Cutting a C₂₃H₁₇ cation with four hexagons into fragments: lower bounds in the Hubbard model

The neutral parent is C₂₃H₁₇, with the SMILES C=Cc1ccc2ccc3cc([CH]c4ccccc4)ccc3c2c1. Its 23 carbons, numbered in that order, have one π orbital each, and the 26 bonds are 1–2–…–18, 19–20–21–22–23, 3–23, 6–22, 9–21, 11–19 and 13–18. The Hamiltonian is H = −t Σ hᵢⱼ + U Σ nᵢ↑nᵢ↓, where hᵢⱼ = Σσ (c†ᵢσ cⱼσ + h.c.) hops along a bond. Here t = 1 and U = 12, so energies are in units of t.

We bound E₀, the lowest energy of this finite lattice model with 22 π electrons, using interacting pieces of at most six atoms.

Bounds are rounded outwards (lower ones down, upper ones up, after a tiny safety margin that can shift even round values). Gaps and percentages come from the printed numbers.

From above, the best determinant found, with Sᶻ = 1, gives −5.542 and a matrix-product state of bond dimension 300 gives E₀ ≤ −7.690, with a hopping energy of −12.7. For a lower bound, put xᵢ = nᵢ − 1 and qᵢ = xᵢ²/2. Since Σxᵢ = −1, the on-site terms equal 12Σqᵢ − 6, and any multiple μ(Σxᵢ + 1) can be subtracted. If H is cut into pieces, E₀ is at least the sum of their lowest eigenvalues, each taken over all electron numbers N and spins S (Anderson's bound).

Start with the bonds. Each term is shared equally among those of the 26 pieces that contain it. Here μ = −5.4, which leaves a constant of −0.6. Like pieces share a row.

piece | how many | N, S | energy ≥
−h₁₂ + 12q₁ + 6q₂ + 5.4x₁ + 2.7x₂ | 1 | 1, 1/2 | −0.562
−h₂₃ + 6q₂ + 4q₃ + 2.7x₂ + 1.8x₃ | 15 | 1, 1/2 | −0.752
−h₄₅ + 6(q₄ + q₅) + 2.7(x₄ + x₅) | 7 | 1, 1/2 | −0.701
−h₆,₂₂ + 4(q₆ + q₂₂) + 1.8(x₆ + x₂₂) | 3 | 2, 0 | −0.829

So E₀ ≥ −0.6 − 0.562 − 15×0.752 − 7×0.701 − 3×0.829 = −19.836. The pieces' ground states disagree: ⟨q₆⟩ is 0.073 in {6, 22} but 0.262 in {6, 7} (the symmetry-averaged trial state has 0.057). Moving a little of a term to the piece where it contributes the higher energy raises the sum.

The next table tunes the shares, then adds a free-electron piece that spans the whole graph (its minimum is −Σ|one-electron levels|), and then lets overlapping pieces trade terms Sᵢ·Sⱼ, xᵢxⱼ and longer hops that cancel in the sum. Each entry has its own tuned μ. A piece that lies inside a larger one is dropped. A linking piece is a bond that those rings miss, with its neighbours if that makes at most six.

pieces | how many | atoms in each | equal | tuned | free piece | trades | gap/hopping energy | seconds
bonds | 26 | 2 | −18.72 | −18.68 | −18.31 | −18.31 | 84% | 3.7
stars (an atom and its neighbours) | 22 | 3–4 | −11.60 | −10.21 | −10.21 | −10.16 | 19% | 7.9
connected triples | 36 | 3 | −12.71 | −11.66 | −11.66 | −11.63 | 31% | 11
hexagons with linking pieces | 7 | 5–6 | −10.02 | −9.32 | −9.32 | −9.24 | 12% | 29
connected sets of four | 56 | 4 | −11.97 | −9.91 | −9.91 | −9.75 | 16% | 130
bonds with all their neighbours | 25 | 4–6 | −11.00 | −9.40 | −9.40 | −9.26 | 12% | 81

For the hexagons with linking pieces, the three steps remove 30%, 0% and 3% of the equal shares' gap.

Here is a whole certificate on the hexagons with linking pieces, with the shares from the column “tuned” rounded. Here μ = −4.25, which leaves a constant of −1.75. A piece's slack is its mean in the trial state less its bound.

piece | copies | N, S | energy ≥ | slack
−(h₁₂ + h₂₃) − 0.4h₃₄ − 0.3h₃,₂₃ + 12(q₁ + q₂) + 6.85q₃ + 2.65q₄ + 1.35q₂₃ + 4.25(x₁ + x₂) + 2.45x₃ + 1.05x₄ + 0.5x₂₃ | 1 | 4, 0 | −0.744 | 0.132
−0.6h₃₄ − 0.7h₃,₂₃ − (h₄₅ + h₅₆ + h₂₂,₂₃) − 0.45h₆,₂₂ + 5.15q₃ + 9.35q₄ + 12q₅ + 5.9q₆ + 5.55q₂₂ + 10.65q₂₃ + 1.8x₃ + 3.2x₄ + 4.25x₅ + 2.05x₆ + 1.9x₂₂ + 3.75x₂₃ | 1 | 6, 0 | −1.428 | 0.336
−(h₆₇ + h₇₈ + h₈₉ + h₂₁,₂₂) − 0.55(h₆,₂₂ + h₉,₂₁) + 6.1q₆ + 12(q₇ + q₈) + 5.9q₉ + 6.55q₂₁ + 6.45q₂₂ + 2.2x₆ + 4.25(x₇ + x₈) + 2.15x₉ + 2.4x₂₁ + 2.35x₂₂ | 1 | 6, 0 | −1.689 | 0.527
−(h₉,₁₀ + h₁₉,₂₀ + h₂₀,₂₁) − 0.45h₉,₂₁ − 0.75h₁₀,₁₁ − 0.65h₁₁,₁₉ + 6.1q₉ + 10.8q₁₀ + 5.1q₁₁ + 9.65q₁₉ + 12q₂₀ + 5.45q₂₁ + 2.1x₉ + 3.85x₁₀ + 1.85(x₁₁ + x₂₁) + 3.4x₁₉ + 4.25x₂₀ | 1 | 5, 1/2 | −1.485 | 0.335
−0.25h₁₀,₁₁ − 0.65h₁₁,₁₂ − 0.35h₁₁,₁₉ − 0.3h₁₂,₁₃ + 1.2q₁₀ + 5.15q₁₁ + 5.6q₁₂ + 1.4q₁₃ + 2.35q₁₉ + 0.4x₁₀ + 1.7x₁₁ + 2x₁₂ + 0.55x₁₃ + 0.85x₁₉ | 1 | 4, 1 | −0.460 | 0.136
−0.35(h₁₁,₁₂ + h₁₃,₁₄ + h₁₃,₁₈) − 0.7h₁₂,₁₃ + 1.75q₁₁ + 6.4q₁₂ + 5.8q₁₃ + 1.95(q₁₄ + q₁₈) + 0.7(x₁₁ + x₁₄ + x₁₈) + 2.25x₁₂ + 1.8x₁₃ | 1 | 5, 1/2 | −0.498 | 0.138
−0.65(h₁₃,₁₄ + h₁₃,₁₈) − (h₁₄,₁₅ + h₁₅,₁₆ + h₁₆,₁₇ + h₁₇,₁₈) + 4.8q₁₃ + 10.05(q₁₄ + q₁₈) + 12(q₁₅ + q₁₆ + q₁₇) + 1.9x₁₃ + 3.55(x₁₄ + x₁₈) + 4.25(x₁₅ + x₁₆ + x₁₇) | 1 | 6, 0 | −1.313 | 0.072

So E₀ ≥ −1.75 − 0.744 − 1.428 − 1.689 − 1.485 − 0.460 − 0.498 − 1.313 = −9.367. The slacks add up to 1.676, which is this certificate's gap up to rounding, and 31% of that lies in the piece on {6, 7, 8, 9, 21, 22}. The best entry in the table of all the cuts gives −9.24 ≤ E₀ ≤ −7.690.